The one-dimensional soft-Coulomb model of N⁴⁺

Three electrons on a continuous line repel by w(r) = 1/√(r² + 2.25), in atomic units. A nucleus of charge 7 attracts each with v(x) = −7/√(x² + 2.25). E is the lowest doublet, and E′ the lowest quartet.

Bounds, including those on v, orbital energies and Onsager's cost, are rounded outwards (lower ones down, upper ones up). Gaps and the percentage recovered come from the printed numbers.

Cutting the line at ±9 with Neumann conditions can only lower E, and v ≥ −0.768 outside. With one, two or three electrons out there, their repulsion dropped and the rest bounded as below, the energy is at least −7.519 − 0.768 = −8.287, −4.050 − 2 × 0.768 = −5.586 or −3 × 0.768 = −2.304. So a lower bound for |x| < 9 holds on the whole line, up to −8.287.

At the nucleus, v(0) = −14/3. Inside the cuts, orbitals 1 to 6 have energies of at least −4.050, −3.006, −2.281, −1.771, −1.404, −1.138. Dropping w gives E ≥ −2 × 4.050 − 3.006 = −11.106.

Onsager: w is positive definite, so the three electrons with countercharge 2.5 at 0 have energy ≥ 0, self-terms included. In place of their repulsion, v becomes −4.5/√(x² + 2.25), at a cost of ½(3 + 2.5²)w(0) ≤ 3.084. The new levels inside the cuts give E ≥ −2 × 2.522 − 1.744 − 3.084 = −9.872, recovering 81% of w's effect (about 1.53).

A preliminary trial state gives E ≤ −9.57. Bazley's inequality w ≥ P[P(w + c)⁻¹P]⁻¹P − c holds for any projection P and shift c > 0. If P keeps the orbital products with energy under the cutoff −9.57 + 3c, all others stay at or above −9.57, and a finite matrix gives the bound. Projected singly, the pairs in the orbitals (1,1,2), even or odd under exchange, would trade means for harmonic means:
pair | number | ⟨w⟩ | 1/⟨1/(w + 0.2)⟩ − 0.2
(1,1) even | 1 | 0.584 | 0.573
(1,2) odd | 1.5 | 0.512 − 0.051 ≈ 0.461 | 0.446
(1,2) even | 0.5 | 0.512 + 0.051 ≈ 0.563 | 0.548
First order is about −11.106 + 0.584 + 1.5 × 0.461 + 0.5 × 0.563 ≈ −9.549. The cutoff −8.97 keeps nine doublets and gives −9.577. The best trial state's main configurations in the first eight orbitals have these uncertified weights.
orbitals | energy | in that matrix's lowest state | in the best trial state
(1,1,2) | −2 × 4.050 − 3.006 = −11.106 | 0.9840 | 0.9821
(1,1,4) | −2 × 4.050 − 1.771 = −9.871 | 0.0096 | 0.0104
(1,2,3) | −4.050 − 3.006 − 2.281 = −9.337 | 0.0061 | 0.0068
(1,1,6) | −2 × 4.050 − 1.138 = −9.238 | 0.0003 | 0.0003
all others | – | under 0.0005 | 0.0004

Rayleigh–Ritz with walls at ±9 gives upper bounds, and gaps are relative to w's effect, 1.53.
c | cutoff | Neumann states | lower | upper | gap | time
0.2 | −8.97 | 9 | −9.5768 | −9.5704 | 0.42% | 40 ms
0.5 | −8.07 | 23 | −9.5736 | −9.5711 | 0.16% | 50 ms
1 | −6.57 | 76 | −9.57201 | −9.57156 | 0.029% | 60 ms
2 | −3.57 | 449 | −9.571687 | −9.571648 | 0.0025% | 0.21 s
3 | −0.57 | 1281 | −9.5716630 | −9.5716567 | 0.00041% | 1.2 s
So −9.5716630 ≤ E ≤ −9.5716567. The trial state has ⟨Σw⟩ ≈ 1.51 and largest natural occupations 1.998, 1.000, 0.002, under 0.001.

The same method encloses the other state.
state | bound without w (inside the cuts) | main orbitals and weight | lower | upper | minus E
lowest quartet | −9.337 | (1,2,3), 97% | −8.1222587 | −8.1222511 | [1.4493980, 1.4494119]

Heavier nuclei give:
nuclear charge | E | E′ − E
8 | [−11.30548, −11.30542] | [1.64097, 1.64105]
9 | [−13.05746, −13.05740] | [1.82182, 1.82190]
11 | [−16.60372, −16.60370] | [2.15733, 2.15737]